Local energies of the spin-(½, 1) XXZ chain

Each cell n ∈ ℤ has spins aₙ and bₙ of lengths ½ and 1 (ħ = 1), and

H = Σₙ [aˣₙbˣₙ + aʸₙbʸₙ + bˣₙaˣₙ₊₁ + bʸₙaʸₙ₊₁ + 3 (aᶻₙbᶻₙ + bᶻₙaᶻₙ₊₁)].

Bound the ground-state energy per cell, e, by Barta's inequality with Jastrow functions.

Bounds are rounded outwards (lower ones down, upper ones and ⟨H⟩ up), but a fraction's decimal after ≈ is rounded to the nearest. Gaps come from the printed bounds.

Turning every aₙ by π about z leaves no positive off-diagonal element. The ground state is then nonnegative, so for any ψ > 0, e is an average of the local energy Hψ/ψ per cell over configurations, and at least its minimum. For spins of length s and z component m, put ψ = φ Π √binomial(2s, s + m). A step from m to m ± 1 then contributes s ∓ m in place of a square root. A pattern lists the sites in the order a₁, b₁, a₂, … and repeats. In patterns, +, 0 and − are m = 1, 0 and −1.

For φ = 1 the local energy is 3 on ↑+, −1 on ↑0, −5 on ↑−, 1 on ↑+↑0 and −3 on ↑0↑−, and a search of all patterns finds nothing lower than −5.

For φ = Πₙ u^((bᶻₙ)²), lowering aᶻₙ and raising bᶻₙ multiplies φ by u^(2bᶻₙ + 1); lowering bᶻₙ and raising aᶻₙ₊₁, by u^(−2bᶻₙ + 1) (with the values before the move).

pattern | local energy | at u = 7/2
↑+ | 3 | 3.0000
↑0 | −u | −3.5000
↑− | −3 − 2u⁻¹ | −3.5714
↑+↑0 | 1.5 − 0.5u | −0.2500
↑0↑− | −1.5 − u⁻¹ − 0.5u | −3.5357

Each piece of the local energy depends on at most two consecutive spins, so a configuration is a path through overlapping words, and the lowest is a cycle. The table shows a few, including the lowest from a search of them all, the pattern ↑−, so e ≥ −25/7 ≈ −3.5714.

For φ = Πₙ u^(2 (aᶻₙbᶻₙ + bᶻₙaᶻₙ₊₁)) v^((bᶻₙ)²), lowering aᶻₙ and raising bᶻₙ multiplies φ by u^(−2bᶻₙ₋₁ − 2bᶻₙ + 2aᶻₙ₊₁ − 1) v^(2bᶻₙ + 1); lowering bᶻₙ and raising aᶻₙ₊₁, by u^(−2aᶻₙ + 2bᶻₙ + 2bᶻₙ₊₁ − 1) v^(−2bᶻₙ + 1).

pattern | local energy | at u = 3/5, v = 7/6
↑+ | 3 | 3.0000
↑0 | −v | −1.1667
↑− | −3 − 2u⁴v⁻¹ | −3.2222
↑+↑0 | 1.5 − 0.5u⁻²v | −0.1204
↑+↓0 | −0.25(u⁻⁴v + v) − 0.5v⁻¹ | −2.9708
↑0↓0 | −u⁻²v | −3.2407

With words of four spins, the search finds no cycle below the pattern ↑0↓0, so e ≥ −175/54 ≈ −3.2407.

For φ = Πₙ u^(2 (aᶻₙbᶻₙ + bᶻₙaᶻₙ₊₁)) v^((bᶻₙ)²) w^(bᶻₙbᶻₙ₊₁), lowering aᶻₙ and raising bᶻₙ multiplies φ by u^(−2bᶻₙ₋₁ − 2bᶻₙ + 2aᶻₙ₊₁ − 1) v^(2bᶻₙ + 1) w^(bᶻₙ₋₁ + bᶻₙ₊₁); lowering bᶻₙ and raising aᶻₙ₊₁, by u^(−2aᶻₙ + 2bᶻₙ + 2bᶻₙ₊₁ − 1) v^(−2bᶻₙ + 1) w^(−bᶻₙ₋₁ − bᶻₙ₊₁).

pattern | local energy | at u = 9/10, v = 9/5, w = 2
↑+ | 3 | 3.0000
↑0 | −v | −1.8000
↑− | −3 − 2u⁴v⁻¹w⁻² | −3.18225
↑+↑0 | 1.5 − 0.5u⁻²vw² | −2.9444
↑+↓0 | −0.25(u⁻⁴vw² + vw⁻²) − 0.5v⁻¹ | −3.1338
↑+↑0↓+↓0 | −0.25(u⁻⁴vw² + vw⁻²) − 0.5u²v⁻¹ | −3.0810
↑+↓+↓+↑0 | −0.75 − 0.25u⁻²vw² − 0.5(u²v⁻¹w⁻¹ + u⁴v⁻¹w⁻²) | −3.1303

With words of five spins, the search finds no cycle below the pattern ↑−, so e ≥ −3.18225.

A matrix-product state of bond dimension 16 gives e ≤ −3.165697. Each row below optimizes one factor for every product of z components of its type and of even degree. Distances count places in the order above. The factors printed above were simplified, so a row of the same type can do better. A gap is the distance to −3.165697 as a fraction of |e| ≈ 3.165697.

products | factors | e ≥ | gap | some lowest patterns | ⟨H⟩ in ψ | time
one site | 1 | −3.562 | 13% | ↑0, ↓+ | −0.520 | 0.01 s
pairs, distance ≤ 1 | 3 | −3.222 | 1.8% | ↓+, ↑0↓0, ↑+↓+↑0↓−↑−↓0 | −2.513 | 0.02 s
pairs, distance ≤ 2 | 5 | −3.180 | 0.45% | ↑−, ↓+, ↑+↑0↓+↓0 | −1.437 | 0.04 s
pairs, distance ≤ 3 | 7 | −3.178 | 0.39% | ↑−, ↓+, ↑+↑0↓+↓0 | −2.572 | 0.04 s
pairs, distance ≤ 4 | 9 | −3.1730 | 0.23% | ↑−, ↓+, ↑+↓+↓+↑− | −2.385 | 0.1 s
degree ≤ 4, distance ≤ 2 | 9 | −3.1719 | 0.20% | ↑−, ↓+, ↓0 | −2.794 | 0.05 s
degree ≤ 4, distance ≤ 3 | 19 | −3.1668 | 0.035% | ↑−, ↓+, ↑+↑0↓+↓0 | −2.902 | 0.2 s

So local energies and that state give −3.1668 ≤ e ≤ −3.165697. The lower bound comes from the optimized factors of the row “degree ≤ 4, distance ≤ 3”, by a separate certificate that is not printed. For comparison, locally translation-invariant density matrices on seven spins give e ≥ −3.165703 (1 s). Altogether, with those density matrices, −3.165703 ≤ e ≤ −3.165697.